Three spinless fermions on a ring with two barriers

Three spinless fermions (ħ = m = 1) move in the continuum on a ring of circumference 4, with −2 ≤ x ≤ 2, in the potential v(x) = 0.2χ[−1.5, −0.5] + 0.5χ[0.75, 1.25], where χ is 1 on its interval and 0 elsewhere. They have the softened dipolar repulsion w(r) = 0.5/(r² + 1)^(3/2) along the chord r = (4/π)|sin(πΔx/4)|. E is the lowest level without flux. What does a flux Φ of half a quantum do?

Bounds, including those on w and one-particle levels, are rounded outwards (lower ones down, upper ones up). Tabulated gaps come from the printed numbers.

The lowest one-particle levels are:
Φ | orbital | free wavenumber | energy to first order in v | certified at least
0 | 1 | 0 | 0 + 0.112 | 0.108
0 | 2, 3 | ±(1/2)π | 1.234 + 0.112 ± 0.088 | 1.257, 1.431
0 | 4, 5 | ±π | 4.935 + 0.112 ± 0.040 | 5.006, 5.089
½ | 1, 2 | ±(1/4)π | 0.308 + 0.112 ± 0.016 | 0.402, 0.429
½ | 3, 4 | ±(3/4)π | 2.776 + 0.112 ± 0.034 | 2.856, 2.924
Dropping w gives E ≥ 0.108 + 1.257 + 1.431 = 2.796, and w ≥ w(4/π) ≥ 0.117 for each of three pairs raises that to 3.147.

A preliminary trial state gives E ≤ 3.36. Bazley's inequality w ≥ P[P(w + c)⁻¹P]⁻¹P − c holds for any projection P and shift c > 0. If P keeps the orbital products with energy under the cutoff 3.36 + 3c, all others stay at or above 3.36, and a finite matrix gives the bound. Projected singly, the pairs in the orbitals (1,2,3), even or odd under exchange, would trade means for harmonic means:
pair | number | ⟨w⟩ | 1/⟨1/(w + 1)⟩ − 1
(1,2) odd | 1 | 0.254 − 0.091 ≈ 0.163 | 0.160
(1,3) odd | 1 | 0.252 − 0.085 ≈ 0.167 | 0.164
(2,3) odd | 1 | 0.241 − 0.013 ≈ 0.228 | 0.222
First order is about 2.796 + 0.163 + 0.167 + 0.228 ≈ 3.354. The cutoff 6.36 keeps one state and gives 3.344. The best trial state's main configurations in the first eight orbitals have these uncertified weights.
orbitals | energy | in that matrix's lowest state | in the best trial state
(1,2,3) | 0.108 + 1.257 + 1.431 = 2.796 | 1.0000 | 0.9999
all others | – | under 0.0005 | 0.0001

Rayleigh–Ritz gives upper bounds, and gaps are relative to w's effect, 0.559.
c | cutoff | states | lower | upper | gap | time
1 | 6.36 | 1 | 3.344 | 3.357 | 2.3% | 30 ms
3 | 12.36 | 10 | 3.35514 | 3.35556 | 0.075% | 40 ms
7 | 24.36 | 39 | 3.355456 | 3.355477 | 0.0038% | 40 ms
15 | 48.36 | 128 | 3.3554665 | 3.3554740 | 0.0013% | 50 ms
At the fixed cutoff 24.36, c = 0.35 gives 3.355316, c = 3.5 gives 3.355444, c = 7 gives 3.355456 and c = 7.7 gives only the omitted states' 24.36 − 3 × 7.7 = 1.26. Altogether 3.3554665 ≤ E ≤ 3.3554740. Even without w, the enclosures of the orbital energies would leave a gap of 7.0×10⁻⁶.

The same method encloses the other state.
state | bound without w | main orbitals and weight | lower | upper | minus E
lowest level at Φ = ½ | 3.687 | (1,2,3), over 99% | 4.245014 | 4.245034 | [0.8895400, 0.8895675]
The flux raises the ground state by between 0.8895400 and 0.8895675.

Other repulsions give:
w | ground state at Φ = 0 | at Φ = ½ | shift
0.05/(r² + 1)^(3/2) | [2.85397, 2.85399] | [3.74416, 3.74418] | [0.89017, 0.89021]
0.125/(r² + 1)^(3/2) | [2.93766, 2.93768] | [3.82774, 3.82776] | [0.89006, 0.89010]
0.25/(r² + 1)^(3/2) | [3.07705, 3.07706] | [3.96695, 3.96697] | [0.88989, 0.88992]
0.75/(r² + 1)^(3/2) | [3.63342, 3.63344] | [4.52264, 4.52265] | [0.88920, 0.88923]